Consistent marginals for the spin-(½, 3/2) Ising chain with single-ion anisotropy and a field along z

Each cell n ∈ ℤ has spins aₙ and bₙ of lengths ½ and 3/2 (ħ = 1), and

H = Σₙ [aˣₙbˣₙ + bˣₙaˣₙ₊₁ + (bᶻₙ)² − aᶻₙ − bᶻₙ].

Bound the ground-state energy per cell, e, by requiring a cluster's density matrix to look translation invariant.

Gaps and percentages come from the printed, rounded numbers, unless stated otherwise.

On the consecutive sites a₁, b₁, a₂, b₂ (written a₁…b₂), sharing each term equally among its copies gives

K = (1/2) [aˣ₁bˣ₁ + aˣ₂bˣ₂ + (bᶻ₁)² + (bᶻ₂)²] + bˣ₁aˣ₂ − (1/2) (aᶻ₁ + aᶻ₂ + bᶻ₁ + bᶻ₂),

whose translates add up to H. The sectors of K begin at −1.3724 for even parity of the number of steps down from all spins up and −1.316 for odd. So e ≥ −1.3724 (bounds are verified and rounded outwards). Averaged over translations, the true state has the same reduced density matrix (marginal) on a₁b₁ and a₂b₂, and minimizing ⟨K⟩ under that condition raises the bound to −1.3163. To see what matters, each row below requires one more operator to have the same mean on all its copies in the cluster. Each was picked for its gain and simplicity, from up to 13 tried at that step.

operator | copies' means in the previous optimal density matrix | e ≥ | part of the full gain so far | lost if only this row is dropped (from unrounded values)
aᶻₙ | 0.33, 0.19 | −1.3505 | 39% | 7%
aˣₙbˣₙ | −0.60, −0.45 | −1.3196 | 94% | under 0.1%
(bˣₙ)² | 1.983, 1.939 | −1.3186 | 96% | under 0.1%
(bᶻₙ)² | 0.488, 0.445 | −1.3178 | 97% | 4%
bᶻₙ | 0.422, 0.444 | −1.31631 | 99.98% | 3%

The multipliers of these conditions add terms that cancel between translates. Rounded, they give the certificate

K′ = 0.5 aˣ₁bˣ₁ + 0.5 aˣ₂bˣ₂ + bˣ₁aˣ₂ + 0.75 (bᶻ₁)² + 0.25 (bᶻ₂)² − 0.25 aᶻ₁ − 0.75 aᶻ₂ − 0.75 bᶻ₁ − 0.25 bᶻ₂.

The multiplier of (bˣₙ)² rounds to zero. The sectors of K′ begin at −1.31883 for even parity and −1.276 for odd. So e ≥ −1.3189. The last row's −1.31631 uses the multipliers before rounding, and the full −1.3163 uses all the conditions, in separate certificates.

Matrix-product states of bond dimension χ give e ≤ −1.2949 (χ = 2 to 32). The best product state found has −1.28688, so the correlation energy is about 0.00802. The table's three lower bounds impose no condition, equal means for the terms of H, and equal marginals. The gap from the third to −1.2949 is given relative to the correlation energy.

best cluster tried of each length | states | no condition | terms of H | marginals | gap | time
b₁a₂b₂ | 32 | −1.346 | −1.346 | −1.346 | 637% | 0.02 s
a₁…b₂ | 64 | −1.3724 | −1.317 | −1.3163 | 267% | 0.04 s
b₁…b₃ | 256 | −1.325 | −1.306 | −1.306 | 138% | 0.4 s
a₁…b₃ | 512 | −1.337 | −1.3011 | −1.3009 | 75% | 3 s

Hence −1.3009 ≤ e ≤ −1.2949. The lower bound comes from the marginals on a₁…b₃, by a separate certificate that is not printed. On a₁…b₃, operators outside H close 3% of the gap left at −1.3011.

uncertified mean | optimum on 4 spins | on 6 | trial state
aˣₙbˣₙ | −0.563 | −0.575 | −0.588
bˣₙaˣₙ₊₁ | −0.563 | −0.575 | −0.588
(bᶻₙ)² | 0.474 | 0.489 | 0.501
aᶻₙ | 0.231 | 0.213 | 0.198
bᶻₙ | 0.432 | 0.427 | 0.423
(bˣₙ)² | 1.967 | 1.977 | 1.986

The optimum has entropy under 0.01 bits on a₁…b₂ but 0.92 on a₁b₁, a drop that no translation-invariant state can have. On a₁…b₃ the drop is 0.97 bits.

With coefficient g on O = aᶻₙ + bᶻₙ, equal marginals within b₁…b₃ and freshly optimized trial states with χ ≤ 16 give:

g | e ≥ | e ≤ | product state | gap | ⟨O⟩ at the optimum | in the trial state
−0.25 | −1.001727 | −1.001698 | −1.001427 | 11% | 0.158 | 0.157
−0.5 | −1.06139 | −1.06060 | −1.05926 | 59% | 0.321 | 0.314
−1 | −1.306 | −1.2949 | −1.28688 | 138% | 0.648 | 0.621
−1.5 | −1.691 | −1.674 | −1.658 | 106% | 0.874 | 0.890
−2 | −2.18979 | −2.18901 | −2.17344 | 5.0% | 1.173 | 1.187